Density-matrix conditions for an eight-site piece of the triangular lattice in the Hubbard model

The sites, with one orbital each, lie on a triangular grid:

 1   2       3   4
   5   6   7   8

The 11 nearest-neighbour bonds are 1–2, 3–4, 5–6–7–8, 1–5, 2–5, 2–6, 3–7, 3–8 and 4–8. The Hamiltonian is H = −t Σ hᵢⱼ + U Σ nᵢ↑nᵢ↓, where hᵢⱼ = Σσ (c†ᵢσ cⱼσ + h.c.) hops along a bond. Here t = −1 and U = 2, so energies are in units of |t|.

We bound E₀, the lowest energy of this finite lattice model with six electrons and any spin, by minimizing ⟨H⟩ under conditions that every two-electron density matrix obeys. The dual solutions are verified in interval arithmetic.

Bounds are rounded outwards (lower ones down, upper ones up). Gaps, gains and their percentages come from the printed numbers, and those marked ≤ are rounded up.

The one-electron levels are −2, −1.343, −1 (twice), −0.414, 0.529, 2.414 and 2.814, so six free electrons leave an open shell, with two in the two orbitals at −1. The best determinant found, which breaks spin symmetry with |n↑ − n↓| up to 0.58, gives E₀ ≤ −6.9939 and a Lanczos vector of spin 0 over 3136 determinants gives E₀ ≤ −7.3080, a correlation energy of 0.3141.

Averaged over spin rotations and the eight permutations of the sites that preserve H, the one- and two-electron density matrices have 269 distinct entries, which fix ⟨H⟩ and are tied by ⟨Σnᵢ⟩ = 6 and ⟨c†c(Σnᵢ − 6)⟩ = 0. Condition D asks for ⟨A†A⟩ ≥ 0 for every combination A of products cc, which gives blocks of 36 singlet and 28 triplet pairs. Alone, it lets all 15 electron pairs take the ground state of two electrons with the one-body terms divided by 5. That energy is at least −0.7044 for a singlet and −0.6686 for a triplet, so E₀ ≥ 15×(−0.7044) = −10.5660. This puts 5.25 electrons in one orbital.

Q does the same for c†c†, and G for c†c less a constant, with 64 charge and 64 spin operators. T1 and T2 ask for ⟨A†A + AA†⟩ ≥ 0 with A made of ccc or of c†cc, in which three-electron terms cancel; T2 has 512 spin-½ and 224 spin-3/2 operators. Symmetry splits the blocks further.

conditions | largest block | seconds | E₀ ≥ | gap/correlation energy
DQ | 14 | 0.1 | −7.849 | 172%
DG | 20 | 0.2 | −7.451 | 46%
DQG | 20 | 0.3 | −7.4197 | 36%
DQG + T1 | 47 | 0.8 | −7.3789 | 23%
DQG + T2 terms within a bond | 21 | 0.3 | −7.4197 | 36%
DQG + T2 terms on any two sites | 54 | 0.5 | −7.4102 | 33%
DQG + T1 + T2 | 144 | 5.9 | −7.3263 | 5.8%

The optima found violate the missing conditions by these lowest eigenvalues, for A with a unit vector of coefficients over distinct products of spin orbitals.

optimum | Q (singlet, triplet) | G (charge, spin) | T1 (spin ½, 3/2) | T2 (spin ½, 3/2)
D | −1.9, −1.9 | −2.7, −10 | −1.9, −1.9 | −10, −10
DQ | imposed | −0.19, −0.13 | −0.087, −0.032 | −0.21, −0.16
DG | −0.073, −0.00086 | imposed | −0.077, −0.0094 | −0.092, −0.027
DQG | imposed | imposed | −0.021, −0.0049 | −0.030, −0.021
DQG + T1 | imposed | imposed | imposed | −0.016, −0.013

A most violated T2 operator at the DQG optimum has 7%, 63% and 30% of its weight on one, two and three sites. Of the 0.0934 that T1 and T2 gain together, T1 alone brings 44% and T2 within bonds 0%. Taking one block out of DQG lowers its unrounded bound by 0.166 for D's singlets, 0.131 for G's spin block, 0.031 for Q's singlets, 0.025 for D's triplets and 0.020 for G's charge block, and by under 0.001 for Q's triplets. Some of the uncertified optimal moments compare with the symmetry-averaged trial state's as follows.

moment | DQ | DQG | all five | trial state
⟨n₁⟩ | 0.656 | 0.654 | 0.651 | 0.646
⟨n₂⟩ | 0.817 | 0.814 | 0.814 | 0.816
⟨n₆⟩ | 0.710 | 0.718 | 0.720 | 0.722
⟨n₁↑n₁↓⟩ | 0.016 | 0.037 | 0.044 | 0.046
⟨n₂↑n₂↓⟩ | 0.029 | 0.053 | 0.062 | 0.065
⟨n₆↑n₆↓⟩ | 0.030 | 0.066 | 0.076 | 0.079
⟨h₁₂⟩ | −0.851 | −0.842 | −0.845 | −0.852
⟨h₂₅⟩ | −0.356 | −0.364 | −0.370 | −0.368
⟨h₂₆⟩ | −0.831 | −0.821 | −0.828 | −0.832
⟨h₆₇⟩ | −0.820 | −0.871 | −0.867 | −0.856
⟨S₁·S₂⟩ | −0.160 | −0.090 | −0.083 | −0.075
⟨S₂·S₅⟩ | 0.110 | 0.100 | 0.107 | 0.106
⟨S₂·S₆⟩ | −0.152 | −0.104 | −0.101 | −0.100
⟨S₆·S₇⟩ | −0.139 | −0.105 | −0.102 | −0.099
natural occupation 2 | 1.900 | 1.845 | 1.863 | 1.881
natural occupation 3 | 0.995 | 0.996 | 0.999 | 1.000
natural occupation 4 | 0.995 | 0.996 | 0.999 | 1.000
natural occupation 5 | 0.062 | 0.127 | 0.115 | 0.102

As the electron number N varies, the first three rungs give these lower bounds.

N | best determinant | trial spin | E₀ ≤ | DQ | DG | DQG | last gap/correlation energy
2 | −3.64752 | 0 | −3.74808 | −3.74809 | −3.74809 | −3.74809 | ≤0.01%
3 | −4.785 | 1/2 | −4.934 | −5.037 | −4.959 | −4.952 | 12%
4 | −5.720 | 0 | −5.959 | −6.185 | −5.988 | −5.980 | 8.8%
5 | −6.534 | 3/2 | −6.674 | −7.078 | −6.807 | −6.782 | 77%
6 | −6.9939 | 0 | −7.3080 | −7.849 | −7.451 | −7.4197 | 36%
7 | −6.825 | 1/2 | −7.108 | −7.953 | −7.517 | −7.396 | 102%
8 | −6.440 | 0 | −6.783 | −7.788 | −7.262 | −7.106 | 94%